A massless particle in a potential that changes its power in two dimensions: local-energy bounds for a nonlocal operator

In the continuum in two dimensions (ħ = c = 1), H = |p| + V(r), where |p| = √(−∇²) and V = 0.5√(1 + r). Bound the lowest level E for m = 0, |m| = 1 and |m| = 3. Gaps are relative to the kinetic energy.

Bounds are rounded outwards (lower ones down, upper ones up). Gaps come from the printed numbers.

Dividing out r^|m| turns each sector into the radial problem in D = 2 + 2|m| dimensions. The kernel of |p| is negative off the diagonal, so Barta's inequality survives: E ≥ inf L, with L = V + (|p|ψ)/ψ, for any positive ψ. Take ψ = z^h Q(z), with z = a²/(a² + r²), h = (D + 1)/2 and a polynomial Q. Since z^h is the Poisson kernel, |p| acts on it by a derivative in a, and further derivatives give |p|z^(h+j) = z^h Tⱼ(z)/a, with T₀ = 2hz − 1 and Tⱼ₊₁ = Tⱼ + [Tⱼ/2 − (1 − z)(hTⱼ + zTⱼ′)]/(h + j). For each number of terms, a is chosen anew and linear programs choose Q, which is rounded to integers, and interval arithmetic proves each infimum. The tables show L at a few radii, the Ritz upper bound from the same functions, and the gap between the two bounds.

For m = 0, D = 2, and the recursion starts with T₀ = −1 + 3z, T₁ = −1/3 − 2z + 5z², T₂ = −1/5 − 3z/5 − 3z² + 7z³ and T₃ = −1/7 − 12z/35 − 6z²/7 − 4z³ + 9z⁴.
- a = 3 and Q = 1 give L = V + (−1 + 3z)/3 ≥ 1.144, tightest at r ≈ 4.1. This ψ has ⟨|p|⟩ = 1/3 and ⟨V⟩ ≈ 0.88996.
- a = 2.5 and Q = 21 − 23z + 11z² give L = V + (−466 + 3072z − 4440z² + 2310z³)/(75Q) ≥ 1.201, tightest at r ≈ 1.7 and 3.7.
- a = 3 and Q = 8 + 104z − 359z² + 567z³ − 443z⁴ + 139z⁵ give L ≥ 1.2116, tightest at r ≈ 0, 2.8 and 5.7.
- With two or four terms the search removed under 15% of the error, so no bound is listed.
terms | L(0.4) | L(1.2) | L(2.5) | L(5) | L(12) | lower | upper | gap | lower bound's time
1 | 1.241 | 1.270 | 1.192 | 1.156 | 1.528 | 1.144 | 1.2233 | 26% | 8 ms
3 | 1.255 | 1.212 | 1.206 | 1.216 | 1.573 | 1.201 | 1.2217 | 6.7% | 0.2 s
6 | 1.2530 | 1.2129 | 1.2123 | 1.2135 | 1.3782 | 1.2116 | 1.21869 | 2.3% | 0.4 s
With up to eight terms Ritz reaches 1.21867, which leaves a gap of 2.3% of the kinetic energy, itself about 0.310.

For |m| = 1, D = 4, and the recursion starts with T₀ = −1 + 5z, T₁ = −1/5 − 2z + 7z², T₂ = −3/35 − 3z/7 − 3z² + 9z³ and T₃ = −1/21 − 4z/21 − 2z²/3 − 4z³ + 11z⁴.
- a = 4 and Q = 1 give L = V + (−1 + 5z)/4 ≥ 1.456, tightest at r ≈ 5.7. This ψ has ⟨|p|⟩ = 1/2 and ⟨V⟩ ≈ 1.0452.
- a = 4 and Q = 7 − 9z + 5z² give L = V + (−197 + 1780z − 2730z² + 1575z³)/(140Q) ≥ 1.511, tightest at r ≈ 3.5.
- a = 4 and Q = 23 − 9z − 21z² + 19z³ give L = V + (−2132 + 14530z − 1330z² − 27825z³ + 21945z⁴)/(420Q) ≥ 1.523, tightest at r ≈ 2.6 and 5.4.
- a = 4 and Q = 24 + 428z − 1596z² + 2544z³ − 1966z⁴ + 605z⁵ give L ≥ 1.5319, tightest at r ≈ 1.8, 3.5 and 6.7.
- With two terms the search removed under 15% of the error, so no bound is listed.
terms | L(0.8) | L(2.5) | L(5) | L(10) | L(25) | lower | upper | gap | lower bound's time
1 | 1.623 | 1.584 | 1.463 | 1.581 | 2.331 | 1.456 | 1.5452 | 21% | 8 ms
3 | 1.611 | 1.525 | 1.520 | 1.659 | 2.387 | 1.511 | 1.5377 | 6.2% | 0.3 s
4 | 1.604 | 1.524 | 1.524 | 1.634 | 2.364 | 1.523 | 1.5362 | 3.0% | 0.3 s
6 | 1.5749 | 1.5346 | 1.5348 | 1.5699 | 2.1608 | 1.5319 | 1.53534 | 0.79% | 0.5 s
With up to eight terms Ritz reaches 1.53533, which leaves a gap of 0.79% of the kinetic energy, itself about 0.434.

For |m| = 3, D = 8, and the recursion starts with T₀ = −1 + 9z, T₁ = −1/9 − 2z + 11z², T₂ = −1/33 − 3z/11 − 3z² + 13z³ and T₃ = −5/429 − 12z/143 − 6z²/13 − 4z³ + 15z⁴.
- a = 6 and Q = 1 give L = V + (−1 + 9z)/6 ≥ 1.833, tightest at r = 0. This ψ has ⟨|p|⟩ = 2/3 and ⟨V⟩ ≈ 1.27384.
- a = 6 and Q = 3 + z give L = V + (−28 + 225z + 99z²)/(54Q) ≥ 1.862, tightest at r ≈ 8.4.
- a = 6 and Q = 23 − 38z + 22z² give L = V + (−175 + 2493z − 4356z² + 2574z³)/(54Q) ≥ 1.915, tightest at r ≈ 5.9.
- a = 6 and Q = 24 − 23z − 11z² + 18z³ give L = V + (−27440 + 339111z − 293832z² − 276705z³ + 347490z⁴)/(7722Q) ≥ 1.9221, tightest at r ≈ 4.1 and 7.4.
- a = 6 and Q = 1 + 1038z − 3836z² + 6073z³ − 4640z⁴ + 1409z⁵ give L ≥ 1.9278, tightest at r ≈ 2.9, 5.3 and 8.5.
terms | L(1.2) | L(4) | L(8) | L(15) | L(40) | lower | upper | gap | lower bound's time
1 | 2.017 | 1.990 | 1.873 | 2.040 | 3.068 | 1.833 | 1.9406 | 19% | 10 ms
2 | 2.050 | 1.997 | 1.863 | 2.029 | 3.061 | 1.862 | 1.9311 | 12% | 0.2 s
3 | 2.057 | 1.930 | 1.923 | 2.094 | 3.099 | 1.915 | 1.9311 | 2.8% | 0.3 s
4 | 2.0508 | 1.9222 | 1.9234 | 2.0824 | 3.091 | 1.9221 | 1.93016 | 1.4% | 0.3 s
6 | 2.0064 | 1.9294 | 1.9281 | 2.0043 | 2.6646 | 1.9278 | 1.92968 | 0.32% | 0.6 s
With up to eight terms Ritz reaches 1.92967, which leaves a gap of 0.32% of the kinetic energy, itself about 0.580.

The step from m = 0 to |m| = 1 is between 0.313 and 0.324.